From DQ towards DQG, one inequality at a time: InS at 3.9 Å, (9e, 8o)

The bond is stretched from 2.30 to 3.9 Å. H is the Coulomb Hamiltonian of 9 electrons in the 8 natural orbitals of a ²B₂ CASSCF/def2-SVP (core potential on In) solution, with 14 inner orbitals (7 a₁, 1 a₂, 3 b₁, 3 b₂) kept full. This finite model is defined by its integrals in double precision, and its lower bounds say nothing about the continuum.

Orbitals (C2v labels; main atomic weights; outer means beyond the valence shells):
1 (a₁): S 3sσ
2 (b₁): S 3pπ
3 (a₁): In 5sσ
4 (a₁): σ; S 3p 66%, In 5p 33%
5 (b₂): S 3pπ
6 (a₁): σ*; In 5p 65%, S 3p 32%
7 (b₂): In 5pπ
8 (b₁): outer S dπ

The determinant Φ with occupations |22221000⟩ and unpaired spins up lies at −586.5469 hartree. E is H's lowest doublet eigenvalue, in millihartree (mEh) from there, and −E will be called the correlation energy. Starting from the DQ lower bound, how much does each short violated inequality of type G buy?

Energy bounds are rounded outwards (lower ones down, upper ones up). The gaps and percentages that follow come from the printed numbers.

⟨H⟩ is linear in the one- and two-electron density matrices (the moments), so its minimum under conditions that every state obeys is a lower bound, here certified in interval arithmetic. The minimizing moments are called the optimum. With annihilators a, occupations n = a†a and their total N, ⟨B†B⟩ ≥ 0 for any linear combination B of monomials aa (D), a†a† (Q) or a†a (G). With S_z = S = 1/2, the sum rules are ⟨X(N↑ − 5)⟩ = ⟨X(N↓ − 4)⟩ = ⟨XS₊⟩ = 0 for X = 1 or a†a.

Full CI (588 ²B₂ functions) gives a state Ψ with the leading weights |22221000⟩ 0.820, |22201200⟩ 0.093, |22211100⟩ 0.056, |22021020⟩ 0.017, |11221101⟩ 0.0030, |22111020⟩ 0.0021 and occupations 1.995, 1.992, 1.955, 1.747, 1.000, 0.256, 0.045, 0.009. Another doublet lies only about 10 mEh higher, so an optimum may resemble a mixture of states more than Ψ. Ψ proves E ≤ −63.47 and is numerically exact, so a lower bound's gap to that is its own slack. DQ gives E ≥ −672.7, a gap of 960% of the correlation energy, and DQG gives E ≥ −75.32 (19%, in 0.7 s). Each step below finds a few monomials that expose a violation in the last optimum, imposes the condition on all their combinations (a small block of its matrix), and minimizes again. Progress is given as a share of the way from DQ to DQG. Moments are uncertified, and those of the DQ optimum include the occupations 1.736, 1.314, 1.102, 1.209, 1.278, 0.945, 0.997, 0.419.

Step 1. The optimum violates G on orbitals 5 [S 3pπ] and 7 [In 5pπ]. For B = a†₇↑a₅↓, B†B = n₅↓(1−n₇↑) = n₅↓ − n₅↓n₇↑ has the mean 0.038 in Ψ, but −0.627 in that optimum. Then E ≥ −671.0, up by 1.7, and 0.3% of the way.

Step 2. The optimum violates G on orbitals 5 [S 3pπ] and 7 [In 5pπ]. For B = a†₅↑a₇↓, B†B = (1−n₅↑)n₇↓ = n₇↓ − n₅↑n₇↓ has the mean 0.001 in Ψ, but −0.536 in that optimum. Then E ≥ −669.8, up by 1.2, and 0.5% of the way.

Step 3. The optimum violates G on orbitals 5 [S 3pπ] and 7 [In 5pπ]. For B = a†₅↓a₇↓, B†B = (1−n₅↓)n₇↓ = n₇↓ − n₅↓n₇↓ has the mean 0.021 in Ψ, but −0.436 in that optimum. Then E ≥ −668.9, up by 0.9, and 0.6% of the way.

Step 4. The optimum violates G on orbitals 4 [σ], 6 [σ*] and 7 [In 5pπ]. Take B₁ = a†₆↑a₇↓ and B₂ = a†₄↑a₇↓.
rounded mean of | Ψ | after step 3
B₁†B₁ = (1−n₆↑)n₇↓ = n₇↓ − n₆↑n₇↓ | 0.019 | 0.170
B₂†B₂ = (1−n₄↑)n₇↓ = n₇↓ − n₄↑n₇↓ | 0.003 | −0.104
B₁†B₂ = −n₇↓a†₄↑a₆↑ | −0.003 | −0.418
The last column's −0.104 for B₂ is already impossible, and the cross term makes it worse. For B = B₁ + B₂, ⟨B†B⟩ = 0.170 − 0.104 − 2×0.418 = −0.770, against 0.016 in Ψ. Then E ≥ −668.2, up by 0.7, and 0.8% of the way.

Step 5. The optimum violates G on orbitals 3 [In 5sσ] and 5 [S 3pπ]. For B = a†₅↑a₃↓, B†B = n₃↓(1−n₅↑) = n₃↓ − n₃↓n₅↑ has the mean 0.038 in Ψ, but −0.335 in that optimum. Then E ≥ −667.5, up by 0.7, and 0.9% of the way.

Step 6. The optimum violates G on orbitals 2 [S 3pπ], 7 [In 5pπ] and 8 [outer S dπ]. Take B₁ = a†₈↑a₇↓ and B₂ = a†₂↑a₇↓.
rounded mean of | Ψ | after step 5
B₁†B₁ = n₇↓(1−n₈↑) = n₇↓ − n₇↓n₈↑ | 0.022 | 0.154
B₂†B₂ = (1−n₂↑)n₇↓ = n₇↓ − n₂↑n₇↓ | 0.000 | −0.091
B₁†B₂ = −n₇↓a†₂↑a₈↑ | 0.000 | 0.371
The last column's −0.091 for B₂ is already impossible, and the cross term makes it worse. For B = B₁ − B₂, ⟨B†B⟩ = 0.154 − 0.091 − 2×0.371 = −0.679, against 0.022 in Ψ. Then E ≥ −666.4, up by 1.1, and 1.1% of the way.

Step 7. The optimum violates G on orbitals 1 [S 3sσ], 3 [In 5sσ], 5 [S 3pπ] and 7 [In 5pπ]. Take B₁ = a†₁↓a₇↑ and B₂ = a†₅↓a₃↑.
rounded mean of | Ψ | after step 6
B₁†B₁ = (1−n₁↓)n₇↑ = n₇↑ − n₁↓n₇↑ | 0.000 | 0.127
B₂†B₂ = n₃↑(1−n₅↓) = n₃↑ − n₃↑n₅↓ | 0.940 | −0.074
B₁†B₂ = a†₇↑a₁↓a†₅↓a₃↑ = −a†₅↓a†₇↑a₃↑a₁↓ | 0.004 | 0.327
The last column's −0.074 for B₂ is already impossible, and the cross term makes it worse. For B = B₁ − B₂, ⟨B†B⟩ = 0.127 − 0.074 − 2×0.327 = −0.601, against 0.932 in Ψ. Then E ≥ −664.9, up by 1.5, and 1.3% of the way.

Step 8. The optimum violates G on orbitals 3 [In 5sσ] and 8 [outer S dπ]. For B = a†₃↑a₈↓, B†B = (1−n₃↑)n₈↓ = n₈↓ − n₃↑n₈↓ has the rounded mean 0.000 in Ψ, but −0.291 in that optimum. Then E ≥ −664.7, up by 0.2, and 1.3% of the way.

Step 9. The optimum violates G on orbitals 7 [In 5pπ] and 8 [outer S dπ]. For B = a†₇↓a₈↑, B†B = (1−n₇↓)n₈↑ = n₈↑ − n₇↓n₈↑ has the mean 0.005 in Ψ, but −0.215 in that optimum. Then E ≥ −662.4, up by 2.3, and 1.7% of the way.

Step 10. The optimum violates G on orbitals 2 [S 3pπ], 3 [In 5sσ], 6 [σ*] and 8 [outer S dπ]. Take B₁ = a†₆↑a₂↓ and B₂ = a†₃↑a₈↓.
rounded mean of | Ψ | after step 9
B₁†B₁ = n₂↓(1−n₆↑) = n₂↓ − n₂↓n₆↑ | 0.851 | 0.236
B₂†B₂ = (1−n₃↑)n₈↓ = n₈↓ − n₃↑n₈↓ | 0.000 | 0.000
B₁†B₂ = a†₂↓a₆↑a†₃↑a₈↓ = a†₂↓a†₃↑a₈↓a₆↑ | 0.004 | 0.363
For B = B₁ − B₂, the last column gives ⟨B†B⟩ = 0.236 + 0.000 − 2×0.363 = −0.490, against 0.843 in Ψ. Then E ≥ −661.5, up by 0.9, and 1.9% of the way.

Some later steps, taken in the same way:
step | type | the block's lowest eigenvalue | E ≥ | of the way | gap over −E
15 | G | −0.19 | −659.5 | 2.2% | 939%
20 | G | −0.23 | −650.3 | 3.7% | 925%
30 | G | −0.26 | −631.3 | 6.9% | 895%
40 | G | −0.15 | −615.9 | 9.5% | 870%

At step 10, withdrawing the block of step 1, 2, 3, 4, 5, 6, 7, 8, 9 or 10 would cost 0.6, 6.3, 0.7, 4.0, 0.7, 3.0, 1.3, under 0.1, 2.5 or 0.9 mEh. After step 40, the whole matrix still has an eigenvalue of −1.5 in G.